A moment hierarchy for spins 2 on a ring of 20 with third-neighbour bonds

All 20 sites have spin s = 2. H = Σ J Sᵢ·Sⱼ over 40 bonds:
J = 1 on the path 1–2–…–20, 1–4, 1–18, 1–20, 2–5, 2–19, 3–6, 3–20, 4–7, 5–8, 6–9, 7–10, 8–11, 9–12, 10–13, 11–14, 12–15, 13–16, 14–17, 15–18, 16–19, 17–20
It has 9.5×10¹³ states and 40 site symmetries. Enclose its ground-state energy E₀.

Bounds, including those in the coupled state's steps, are rounded outwards (lower ones down, upper ones up). Gaps and percentages come from the printed bounds.

Luttinger–Tisza. The matrix J has det(x − J) = x²(x + 4)(x + 1)⁴(x − 1)⁴(x − 4)(x⁴ − 10x² + 5)². Its lowest eigenvalue is −4, so J + μ ⪰ 0 for μ = 4. Then H + ½Σ μSᵢ² is a sum of squares, and E₀ ≥ −½Σ μ s(s+1) = −½(20×4×6) ≥ −240.00. With s² instead, unentangled states have ⟨H⟩ ≥ −160.00.

Or split H into solvable pieces and their symmetry images, and add up the minima. S(A) sums the spins on the sites A:
  0.5 S₁·S(2,4,18,20) ≥ −0.5×2×(8 + 1) = −9 [20 images]
Pairs in several pieces get their full J: 2×0.5 = 1 on 1–2, 1–4 (and pairs equivalent by symmetry). So E₀ ≥ −20×9 = −180. Luttinger–Tisza's optimum would make 0.5 S₁·S(2,4,18,20) ≈ −12.0, below its minimum.

From above, couple spins of sizes a and b to c (a ⊗ b → c), step by step. In a coupled state Sᵢ acts as gᵢS(A) (projection theorem), with g = 1 at first. Joining A to B adds the energy K times the product S(A)·S(B), where K = Σ J gᵢgⱼ over the bonds between them:
  Align S(1,3) to 4: g = 1/2.
  Align S(2,4,6,8) to 8: g = 1/4.
  Align S(7,9,11,13,15,17) to 12: g = 1/6.
  Align S(10,12,14) to 6: g = 1/3.
  Align S(18,20) to 4: g = 1/2.
  S(2,4,6,8) with S₅, 8 ⊗ 2 → 6: product (42 − 72 − 6)/2 = −18, K = 4×1×(1/4) = 1, energy −18; g scales by (72 − 18)/42 = 9/7 and −2/7.
  S(7,9,11,13,15,17) with S(10,12,14), 12 ⊗ 6 → 6: product (42 − 156 − 42)/2 = −78, K = 12×1×(1/6)×(1/3) = 2/3, energy −52; g scales by (156 − 78)/42 = 13/7 and −6/7.
  S(7,9…15,17) with S₁₉, 6 ⊗ 2 → 8: product (72 − 42 − 6)/2 = 12, K = 0, energy 0; g scales by (42 + 12)/72 = 3/4 and 1/4.
  S(7,9…15,17,19) with S₁₆, 8 ⊗ 2 → 6: product (42 − 72 − 6)/2 = −18, K = 3×1×(13/56) + 1×(1/4) = 53/56, energy −477/28; g scales by (72 − 18)/42 = 9/7 and −2/7.
  S(2,4,5,6,8) with S(18,20), 6 ⊗ 4 → 10: product (110 − 42 − 20)/2 = 24, K = 0, energy 0; g scales by (42 + 24)/110 = 3/5 and 2/5.
  S(1,3) with S(7,9…17,19), 4 ⊗ 6 → 10: product (110 − 20 − 42)/2 = 24, K = 0, energy 0; g scales by (20 + 24)/110 = 2/5 and 3/5.
  S(1,3,7,9…17,19) with S(2,4,5,6,8,18,20), 10 ⊗ 10 → 0: product (0 − 110 − 110)/2 = −110, K = 7×1×(27/140)×(1/5) + 3×1×(1/5)×(1/5) + 6×1×(351/1960)×(27/140) + 3×1×(351/1960)×(1/5) + 1×(27/140)×(27/140) > 0.741865, energy < −81.605.
So E₀ ≤ −18 − 52 − 477/28 − 81.605 < −168.64, with S = 0.

Matrix-product states of spin 0 keeping 10, 30, 100 and 300 multiplets (42 s) certify E₀ ≤ −173.12, −174.98, −175.29 and −175.314. From below, minimize ⟨H⟩ over moments that obey ⟨O†O⟩ ≥ 0 for O in a growing span of operators, and two commutator conditions that any ground state meets. Quadratics are Sᵢ·Sⱼ, Sᵢ×Sⱼ and the symmetric traceless tensors SᵢᵃSⱼᵇ (also with i = j). Gaps are relative to the best trial energy, −175.314:
  the identity and the 20 spins, which is Luttinger–Tisza with the best μ (10 moments, <0.1 s): E₀ ≥ −240.00, gap 37%
  + quadratics on the 40 bonds (117 moments, 0.2 s): E₀ ≥ −176.63, gap 0.75%
  + quadratics on 100 pairs within distance 2 (380 moments, 0.6 s): E₀ ≥ −175.90, gap 0.33%
  + quadratics on all 190 pairs (540 moments, 2 s): E₀ ≥ −175.58, gap 0.15%
  + ⟨[H, Sᵢ·Sⱼ×Sₖ]⟩ = 0 (540 moments, 2 s): no gain at this precision
  + ⟨[O†, [H, O]]⟩ ≥ 0 (540 moments, 5 s): E₀ ≥ −175.52, gap 0.12%
  + Sᵢ(Sⱼ·Sₖ) and Sᵢ·Sⱼ×Sₖ on connected sites (3161 moments, 51 s): E₀ ≥ −175.342, gap 0.016%
So −8.7671 ≤ E₀/20 ≤ −8.7657. Entanglement gains at least −160 + 175.314 = 15.314, and the enclosure's width, 0.028, is 0.18% of that.

The quadratics gain 64.42 in reaching −175.58. That bound falls to −180.63 (8% of the gain lost) without Sᵢ·Sⱼ, falls to −213.93 (60% of the gain lost) without Sᵢ×Sⱼ and barely changes without the tensors.

Uncertified mean ⟨Sᵢ·Sⱼ⟩ in the last relaxation (trial state in brackets), for 160 of the 190 pairs:
  distance 1: −4.42 (−4.42) on 20 pairs like 1–2, −4.35 (−4.35) on 20 pairs like 1–4
  distance 2: 3.92 (3.92) on 20 pairs like 1–3, 3.80 (3.80) on 20 pairs like 1–5, 3.67 (3.68) on 20 pairs like 1–7
  distance 3: −3.74 (−3.74) on 20 pairs like 1–6, −3.64 (−3.65) on 20 pairs like 1–8
  distance 4: 3.56 (3.57) on 20 pairs like 1–9
The pieces' gap of 2.7% arises as the trial state's unrounded correlations give 0.5 S₁·S(2,4,18,20) ≈ −8.77 against −9.

With ⟨H⟩ at most the trial energy, quadratics and commutators certify that in any ground state ⟨Sᵢ·Sⱼ⟩, averaged over the 20 pairs like 1–4, is in [−4.37, −4.32], below the unentangled limit −4. Likewise S(S+1) ≤ 1.1, so the total spin is 0. As no loop is frustrated, Lieb–Mattis agrees.